The third ⁴Pᵉ level of Ar¹⁵⁺, by projecting the repulsion

Ar¹⁵⁺ has three electrons around a clamped point nucleus of charge Z = 18. In the continuum, H = Σᵢ(pᵢ²/2 − 18/rᵢ) + Σᵢ<ⱼ 1/rᵢⱼ hartree. The sector ⁴Pᵉ has spin 3/2, L = 1 and even parity, with multiplets at E₁ ≤ E₂ ≤ …. Enclose E₃.

Bounds and ranges are rounded outwards (lower ends down, upper ends up), with the blocks' levels rounded down. The shares kept and each step's gap come from the printed numbers.

Without repulsion the orbitals lie at −162/n², and ⁴Pᵉ begins with 1s2p² at −243; 1s2p3p at −220.5; 1s2p4p at −212.625; 1s2p5p at −208.98. So E₃ ≥ −212.625. As Z → ∞ the third level becomes 1s2p4p. The hydrogenic Slater integrals of 1s2p4p, in units of Z, are F⁰ = 59/243, G¹ = 112/2187 for 1s2p; F⁰ = 120149/1953125, G¹ = 270144/48828125 for 1s4p; F⁰ = 1457/26244, F² = 65/6561, G⁰ = 560/177147, G² = 2128/531441 for 2p4p.

For a projector P on pair functions, Cauchy–Schwarz gives 1/r₁₂ ≥ P(P r₁₂ P)⁻¹P (Bazley). With a single function this replaces ⟨1/r₁₂⟩ by 1/⟨r₁₂⟩. At Z = 18 the three pairs of 1s2p4p ⁴Pᵉ are:
pair | number | ⟨1/r₁₂⟩ | ⟨r₁₂⟩ | share kept
1s2p ³P° | 1 | F⁰ − G¹/3 = 4.063 | 0.2990 | 82%
1s4p ³P° | 1 | F⁰ − G¹/3 = 1.074 | 1.282 | 73%
2p4p ³Pᵉ | 1 | F⁰ − F²/5 + G⁰ − G²/5 = 1.006 | 1.313 | 76%
Summed over pairs, that keeps 4.89 of a repulsion of 6.14.

Let P cover all pairs from 1s, 2p–4p, so that an electron outside this set feels no repulsion. Lower all omitted orbitals of each l to the first of them, written for instance ≥5p (Fox). This comparison Hamiltonian splits into blocks. The inner block, with all three in the set, has six states, starting at −233.398, −213.944 and −207.437. The others have infinitely degenerate levels. Here are the lowest few, one for each symmetry of the core, which is named by its largest component:
1s2p ³P° + ≥5p: −198.989 − 162/25 ≥ −205.469
1s + ≥3d, ≥3d: −162.000 − 162/9 − 162/9 ≥ −198.000
No such block undercuts −207.437, so E₃ ≥ −207.437.

Next we add hydrogenic shells or compact orbitals r^(l+j) exp(−14.4r), j = 0, 1, …, whose one-electron levels are also replaced by lower bounds. Compact (1,1) means one s and one p in all. At each step E₃ lies above the lesser of the two block columns, and below full CI in the same orbitals, all verified in interval arithmetic. Gaps are relative to 5.973, the best CI energy's rise above −212.625, and times leave out the integrals and the other moves.
step | added | states | inner block's third level | lowest other block | CI | gap | seconds | other moves tried, and their gaps
1 | 1s, 2p–4p | 6 | −207.437 | ³P° + ≥5p at −205.469 | −206.346 | 18% | 0.02 | –
2 | compact (1,1) | 20 | −207.018 | ³P° + ≥5p at −205.138 | −206.414 | 10% | <0.01 | 5p: 14%
3 | compact (2,2,1) | 74 | −206.838 | ³P° + ≥5p at −205.038 | −206.491 | 5.8% | 0.01 | 5p: 6.1%
4 | 5p | 103 | −206.778 | ³P° + ≥6p at −203.057 | −206.612 | 2.8% | 0.02 | compact (3,3,2,1): 3.6%; 3d: 5.7%
5 | compact (3,3,2,1) | 264 | −206.716 | ³P° + ≥6p at −203.037 | −206.630 | 1.4% | 0.06 | 6p: 2.2%; 3d: 2.6%
6 | compact (5,4,3,2) | 597 | −206.689 | ³P° + ≥6p at −203.027 | −206.641 | 0.80% | 0.05 | 6p: 1.1%; 3d: 1.4%
7 | compact (7,6,5,4,3) | 2279 | −206.670 | ³P° + ≥6p at −203.019 | −206.649 | 0.35% | 0.1 | 6p: 0.62%; 3d: 0.77%
8 | 3d | 2632 | −206.666 | ³P° + ≥6p at −203.019 | −206.649 | 0.28% | 0.2 | 6p: 0.30%
9 | 6p | 2918 | −206.665 | ³P° + ≥7p at −201.826 | −206.651 | 0.23% | 0.2 | 4d: 0.25%
10 | 4d | 3333 | −206.663 | ³P° + ≥7p at −201.826 | −206.651 | 0.20% | 0.2 | 7p: 0.22%
11 | 7p | 3670 | −206.663 | ³P° + ≥8p at −201.051 | −206.652 | 0.18% | 0.2 | –
12 | 8p | 4029 | −206.663 | ³P° + ≥9p at −200.519 | −206.652 | 0.18% | 0.3 | –
Thus −206.663 ≤ E₃ ≤ −206.652, from step 12.

These diagnostics are uncertified, and use unrounded values. The last CI state's repulsion of 5.80 comes mainly from the pair symmetries below. The fourth column is the share that the projection misses in each step's own CI state. The last is how far the third inner level, whichever state that then is, falls if this symmetry's repulsion is dropped.
symmetry | pairs | repulsion | missed at steps 1–12 | fall
³P° | 2.00 | 4.89 | 16%, 3.9%, 1.5%, 1.2%, 0.63%, 0.38%, 0.19%, 0.17%, 0.17%, 0.17%, 0.17%, 0.17% | 4.98
³Pᵉ | 1.00 | 0.914 | 23%, 8.5%, 4.8%, 3.1%, 1.5%, 0.86%, 0.63%, 0.26%, 0.25%, 0.13%, 0.12%, 0.12% | 0.934
In all 0.0093 is missed, 88% of it in ³P° pairs, against a last gap of 0.011. Traces aside, the CI state (in brackets, the inner block's) has 1.000 (1.000) s and 2.000 (2.000) p electrons, and in unscreened orbitals it includes 93.2% (93.2%) 1s2p4p, 4.0% (4.0%) 1s2p5p, 1.4% (1.4%) 1s2p3p and 0.43% (0.43%) 1s2p6p.

A core with L = 0 and even parity can't couple with a free electron to Pᵉ. The ⁴Pᵉ continuum starts at the lowest ³P° level of Ar¹⁶⁺, which a separate calculation puts in [−198.512, −198.510]. So E₃ is bound by 8.140 to 8.153 hartree (221.50 to 221.86 eV). Step 12's other eigenvalues put E₁ in [−232.256, −232.236] and E₂ in [−213.072, −213.059]. With the inner block's next level in place of its third, the lower bound on E₄ first clears −206.652 at step 1, with −205.469, and reaches −203.715 at step 12, which proves E₄ − E₃ ≥ 2.937.

Beyond first order, Δ = E₃ + (21/32)Z² − 0.34130Z lies in [−0.182, −0.170]. Projection and CI at other charges give:
Si¹¹⁺, Z = 14 (1s, 2p–8p, 3d–4d + 25 compact): E₃ in [−124.0255, −124.0178], Δ in [−0.1787, −0.1710]
Fe²³⁺, Z = 26 (1s, 2p–8p, 3d–4d + 25 compact): E₃ in [−434.937, −434.921], Δ in [−0.186, −0.169]